Sum-rule bounds on the polarizability of cis-HSiSH

HSiSH is a chain H–Si–S–H′ with dihedral angle τ (0° is cis), with z pointing from Si to S and H in the yz plane on the +y side. It has Si–H = 1.53 Å, Si–S = 2.16 Å, S–H′ = 1.36 Å, ∠HSiS = 95°, ∠H′SSi = 102° and τ = 0°. Ĥ is the Coulomb Hamiltonian of 8 electrons (24 more are frozen) in 8 orbitals: 11a′² 12a′² 3a″² 13a′² of Hartree–Fock (RHF) in aug-cc-pVDZ, and the 4 virtual combinations spanning their coupled response to an electric field along y. Its rounded integrals define a finite-basis problem, not the continuum one. Energies are in Eh, with totals counted from E(RHF) = −687.612 Eh. The Fock levels are 11a′ −0.558 (49% on S), 12a′ −0.430 (64% on S), 3a″ −0.397 (91% on S), 13a′ −0.347 (79% on Si), v₁ 0.117, v₂ 0.180, v₃ 0.225 and v₄ 0.263. Percentages are uncertified weights of orbitals on atoms and, below, of vectors in excitations i → a of the RHF determinant (only the largest are listed).

ψ is the lowest of 924 ¹A′ states (in Cs). An excited state n, at ω above it, has strength s = |⟨n|Y|ψ⟩|², where Y sums the electrons' coordinates. Bound α_yy = 2Σs/ω in atomic units, from the sums m_k = Σsωᵏ, which are expectation values in ψ, and a sharp floor under ω. Bounds are rounded outwards. Widths are taken from the printed bounds; other table entries, intermediate steps and diagnostics use unrounded values.

Y takes ψ into 923 excited ¹A′ states, as 23% 11a′ → v₁, 20% 13a′ → v₂ and 19% 12a′ → v₃. The lowest (96% 13a′ → v₁) has ω ≥ Δ = 0.267. Both ψ and Δ come from an untimed diagonalization, and are then verified. The sums are m₀ = 10.0880, m₁ = 4.52300, m₂ = 2.11032 and m₃ = 1.01723. Putting every ω at Δ gives Unsöld's α_yy ≤ 2m₀/Δ = 20.176/0.267 ≈ 75.6. The mean is a₁ = m₁/m₀ = 0.44835, so by convexity α_yy ≥ 20.176/0.44835 ≈ 45.0. With the variance b₁² = m₂/m₀ − a₁² ≈ 0.00817, the worst case is a 2×2 matrix with elements a₁, b₁ and a* that has one level at Δ. That needs a* = 0.267 + 0.00817/(0.44835 − 0.267) ≈ 0.312, so α_yy ≤ 20.176/(0.44835 − 0.00817/0.3120) ≈ 47.8. From m₃ the true element is a₂ ≈ 0.4139, and 20.176/(0.44835 − 0.00817/0.4139) ≈ 47.07 is a lower bound again. In general the sums through m_2k fix k Lanczos steps, and α_yy = 2m₀/(a₁ − b₁²/(a₂ − b₂²/…)). As the derivatives of 1/ω alternate in sign, this is too low when cut off after a_k (Gauss), and too high when closed by the a* that puts a pole at Δ (Radau):
k | a_k | b_k | a* | α_yy ≥ | ≤ | width/middle
1 | 0.4484 | 0.09039 | 0.3120 | 45.0 | 47.8 | 6.0%
2 | 0.4139 | 0.2291 | 0.7824 | 47.07 | 47.50 | 0.91%
3 | 1.161 | 0.3612 | 0.6117 | 47.340 | 47.411 | 0.15%
4 | 1.113 | 0.5156 | 0.7976 | 47.374 | 47.393 | 0.040%
5 | 1.189 | 0.5688 | 1.095 | 47.3846 | 47.3895 | 0.010%

The 5 steps take 7 ms. At k = 2, Gauss puts the rounded strengths 4.10 at 0.339 and 5.99 at 0.523, and Radau 1.73 at 0.267, 8.27 at 0.482 and 0.08 at 0.896. The uncertified spectrum's main lines are 1.25 at 0.268 (96% 13a′ → v₁), 1.00 at 0.342 (84% 13a′ → v₂) and 5.93 at 0.494 (55% 11a′ → v₁). Radau's pole at Δ gives 27% of its bound, and the real level 20% of α_yy. The upper side has 25% of the unrounded slack. The oscillator strengths sum to 2m₁ = 9.05, against 8 active electrons, and Kirkwood's continuum formula 4m₀²/8 = 50.88 is no lower bound here: it exceeds the upper one.

For comparison, coupled Hartree–Fock with all electrons and all of aug-cc-pVDZ gives α_yy = 49.9 (uncertified). At a frequency ν < 0.267, 2/ω becomes 1/(ω − ν) + 1/(ω + ν). At k = 5, the ν² coefficient of α_yy lies in [319.2, 320.3], and α_yy(ν) in:
ν | k = 1 | k = 2 | k = 5
0.08 | [46.4, 50.2] | [49.04, 49.76] | [49.552, 49.567]
0.16 | [51.5, 60.1] | [56.3, 59.1] | [58.15, 58.30]
0.24 | [63.0, 121.3] | [77.4, 113.5] | [95.1, 103.7]

Changing Si–S from 2.16 Å, with new orbitals:
Si–S | Δ | m₀ | a₁ | b₁ | α_yy at k = 1 | at k = 5
1.90 Å | 0.243 | 9.755 | 0.4448 | 0.0993 | [43.8, 47.5] | [46.7698, 46.7791]
2.50 Å | 0.280 | 10.36 | 0.4487 | 0.0793 | [46.1, 48.4] | [47.9829, 47.9865]
2.90 Å | 0.266 | 10.58 | 0.4436 | 0.0679 | [47.7, 49.5] | [49.0146, 49.0185]
3.50 Å | 0.241 | 10.81 | 0.4321 | 0.0603 | [50.0, 51.7] | [51.0319, 51.0360]

So α_yy rises at each step from 1.90 Å to 3.50 Å.